Ground-state bootstrap of a soft mode with two components

On the whole of ℝ², with ħ = 1, H = ½(p_x² + p_y²) + V and
  V = 2(x² + y²) + 0.5(x² + y²)² + 0.25x²y² + 0.1(x² + y²)³ − (x + y).
Bound the ground energy E₀ on both sides.

Bounds, including derived ones, are rounded outwards (lower ones down, upper ones up). Widths, growth factors and percentages come from the printed numbers, and keep two significant digits.

Expanded, V = 0.1x⁶ + 0.3x⁴y² + 0.3x²y⁴ + 0.1y⁶ + 0.5x⁴ + 1.25x²y² + 0.5y⁴ + 2x² + 2y² − x − y. The ground state is invariant under (x, y) → (y, x). The partial derivatives of V are
  V_x = 0.6x⁵ + 1.2x³y² + 0.6xy⁴ + 2x³ + 2.5xy² + 4x − 1
  V_y = 0.6x⁴y + 1.2x²y³ + 0.6y⁵ + 2.5x²y + 2y³ + 4y − 1
Stationarity, ⟨[H, O]⟩ = 0, gives
  O = xp_x: ⟨p_x²⟩ = 0.6⟨x⁶⟩ + 1.2⟨x⁴y²⟩ + 0.6⟨x²y⁴⟩ + 2⟨x⁴⟩ + 2.5⟨x²y²⟩ + 4⟨x²⟩ − ⟨x⟩
  O = p_x: 0.6⟨x⁵⟩ + 1.2⟨x³y²⟩ + 0.6⟨xy⁴⟩ + 2⟨x³⟩ + 2.5⟨xy²⟩ + 4⟨x⟩ − 1 = 0
So E₀ = ⟨ε⟩, with ε = 0.4x⁶ + 1.2x⁴y² + 1.2x²y⁴ + 0.4y⁶ + 1.5x⁴ + 3.75x²y² + 1.5y⁴ + 4x² + 4y² − 1.5x − 1.5y.

Every state has ⟨O†O⟩ ≥ 0, and the ground state also has ⟨O†[H, O]⟩ ≥ 0, as O cannot lower its energy. For O = ∂_x + W, with a polynomial W, these are ⟨P⟩ ≥ 0 and ⟨N⟩ ≥ 0, where
  P = xV_x + W² − W_x, N = ½V_xx − 2WV_x + 0.5|∇W|², and likewise in the other variables.

From below:
  O = ∂_x − 0.41 + 2.3x − 0.01y + 0.05x² + 0.04xy + 0.01y² + 0.27x³ − 0.03x²y + 0.32xy² + 0.03y³: P₁ = 0.6729x⁶ − 0.0162x⁵y + 1.3737x⁴y² − 0.003x³y³ + 0.7006x²y⁴ + 0.0192xy⁵ + 0.0009y⁶ + 0.027x⁵ + 0.0186x⁴y + 0.035x³y² + 0.028x²y³ + 0.0088xy⁴ + 0.0006y⁵ + 3.2445x⁴ − 0.1394x³y + 3.9752x²y² + 0.1324xy³ − 0.0005y⁴ + 0.0086x³ + 0.2076x²y − 0.2172xy² − 0.0248y³ + 8.439x² − 0.0188xy − 0.3281y² − 2.986x − 0.0318y − 2.1319
  O = ∂_y − 0.41 − 0.01x + 2.3y + 0.01x² + 0.04xy + 0.05y² + 0.03x³ + 0.32x²y − 0.03xy² + 0.27y³: P₂ = 0.0009x⁶ + 0.0192x⁵y + 0.7006x⁴y² − 0.003x³y³ + 1.3737x²y⁴ − 0.0162xy⁵ + 0.6729y⁶ + 0.0006x⁵ + 0.0088x⁴y + 0.028x³y² + 0.035x²y³ + 0.0186xy⁴ + 0.027y⁵ − 0.0005x⁴ + 0.1324x³y + 3.9752x²y² − 0.1394xy³ + 3.2445y⁴ − 0.0248x³ − 0.2172x²y + 0.2076xy² + 0.0086y³ − 0.3281x² − 0.0188xy + 8.439y² − 0.0318x − 2.986y − 2.1319
  ε − 0.489P₁ − 0.489P₂ + 0.003V_x + 0.003V_y = 0.0705118x⁶ − 0.001467x⁵y + 0.1856673x⁴y² + 0.002934x³y³ + 0.1856673x²y⁴ − 0.001467xy⁵ + 0.0705118y⁶ − 0.0116964x⁵ − 0.0115986x⁴y − 0.027207x³y² − 0.027207x²y³ − 0.0115986xy⁴ − 0.0116964y⁵ − 0.086316x⁴ + 0.003423x³y − 0.1377456x²y² + 0.003423xy³ − 0.086316y⁴ + 0.0139218x³ + 0.0121944x²y + 0.0121944xy² + 0.0139218y³ + 0.0337699x² + 0.0183864xy + 0.0337699y² − 0.0122958x − 0.0122958y + 2.0789982
This is 2.075 plus a sum of squares, whose exact Gram matrix has size 9.
Hence E₀ ≥ 2.075.

From above:
  O = ∂_x + 2.6x: N₃ = −3.12x⁶ − 6.24x⁴y² − 3.12x²y⁴ − 8.9x⁴ − 11.2x²y² + 0.3y⁴ − 17.8x² + 1.25y² + 5.2x + 5.38
  O = ∂_y + 2.6y: N₄ = −3.12x⁴y² − 6.24x²y⁴ − 3.12y⁶ + 0.3x⁴ − 11.2x²y² − 8.9y⁴ + 1.25x² − 17.8y² + 5.2y + 5.38
  −ε − 0.21N₃ − 0.21N₄ − 0.08V_x − 0.08V_y = 0.2552x⁶ + 0.7656x⁴y² + 0.7656x²y⁴ + 0.2552y⁶ − 0.048x⁵ − 0.048x⁴y − 0.096x³y² − 0.096x²y³ − 0.048xy⁴ − 0.048y⁵ + 0.306x⁴ + 0.954x²y² + 0.306y⁴ − 0.16x³ − 0.2x²y − 0.2xy² − 0.16y³ − 0.5245x² − 0.5245y² + 0.088x + 0.088y − 2.0996
This is −2.28 plus a sum of squares, whose exact Gram matrix has size 9.
Hence E₀ ≤ 2.28.

Give weight 1 to x and y and weight 3 to each momentum. Both conditions, for all O up to a total weight, and stationarity, for products of two such O, form a semidefinite program in the moments. Its least and greatest ⟨H⟩ bound E₀, and its duals are checked exactly. The width between the bounds is relative to the zero-point energy, E₀ − min V ≈ 2.33.

constraints | free moments | lower | upper | width | seconds
⟨V⟩ with position moments only | 15 | −0.2422 | none | — | 0.02
weight 3, without ⟨O†[H, O]⟩ ≥ 0 | 14 | 2.0829 | none | — | 0.03
weight 3 (12 operators) | 19 | 2.0829 | 2.146 | 0.027 | 0.05
weight 4 (21 operators) | 34 | 2.0890 | 2.09093 | 8.3×10⁻⁴ | 0.1
weight 5 (33 operators) | 52 | 2.090501 | 2.0905230 | 9.4×10⁻⁶ | 0.3
weight 6 (51 operators) | 70 | 2.09051305 | 2.09051335 | 1.3×10⁻⁷ | 0.9

Trial states give E₀ ≤ 2.0935 (Hartree product) and E₀ ≤ 2.09051323 (44 oscillator states a variable). The bootstrap's upper bound passes the first at weight 4.

With constraints left out at weight 4, each bound's distance from the opposite end of the best interval, [2.09051305, 2.09051323], grows by the factor in brackets:

restriction | lower | upper
momenta appear in no product | 2.0843 (×4.1) | 2.143 (×130)
no O above weight 3 mixes variables | 2.0842 (×4.2) | 2.121 (×73)
⟨O†O⟩ only without momenta | 1.04 (×690) | 2.183 (×220)
⟨O†[H, O]⟩ ≥ 0 only to weight 3, stationarity kept | 2.0860 (×3.0) | 2.09110 (×1.4)
⟨O†O⟩ only to weight 3 | 2.0830 (×5.0) | 2.136 (×110)

The same constraints bound other means. The further columns are uncertified.

mean of | certified at weight 4 | a loose optimum at weight 3, without ⟨O†[H, O]⟩ ≥ 0 | Hartree product state
x | [0.15977, 0.16010] | 0.16 | 0.16
x² | [0.22311, 0.22375] | 0.22 | 0.22
xy | [0.02317, 0.02374] | 0.023 | 0.025
x⁴ | [0.1412, 0.1439] | 0.15 | 0.14
p_x² | [1.2692, 1.2714] | 1.26 | 1.27

The covariance of x and y is in [−0.00247, −0.00178], so they are anticorrelated. A Gaussian with variances 0.2 and 0.2, centred at (0.16, 0.16), gives E₀ ≤ 2.1015, above the best upper bound by 0.47% of the zero-point energy. The harmonic approximation min V + ½Σω, with min V ≈ −0.242 and ω ≈ 2.05, 2.19, gives 1.878, which is provably too low.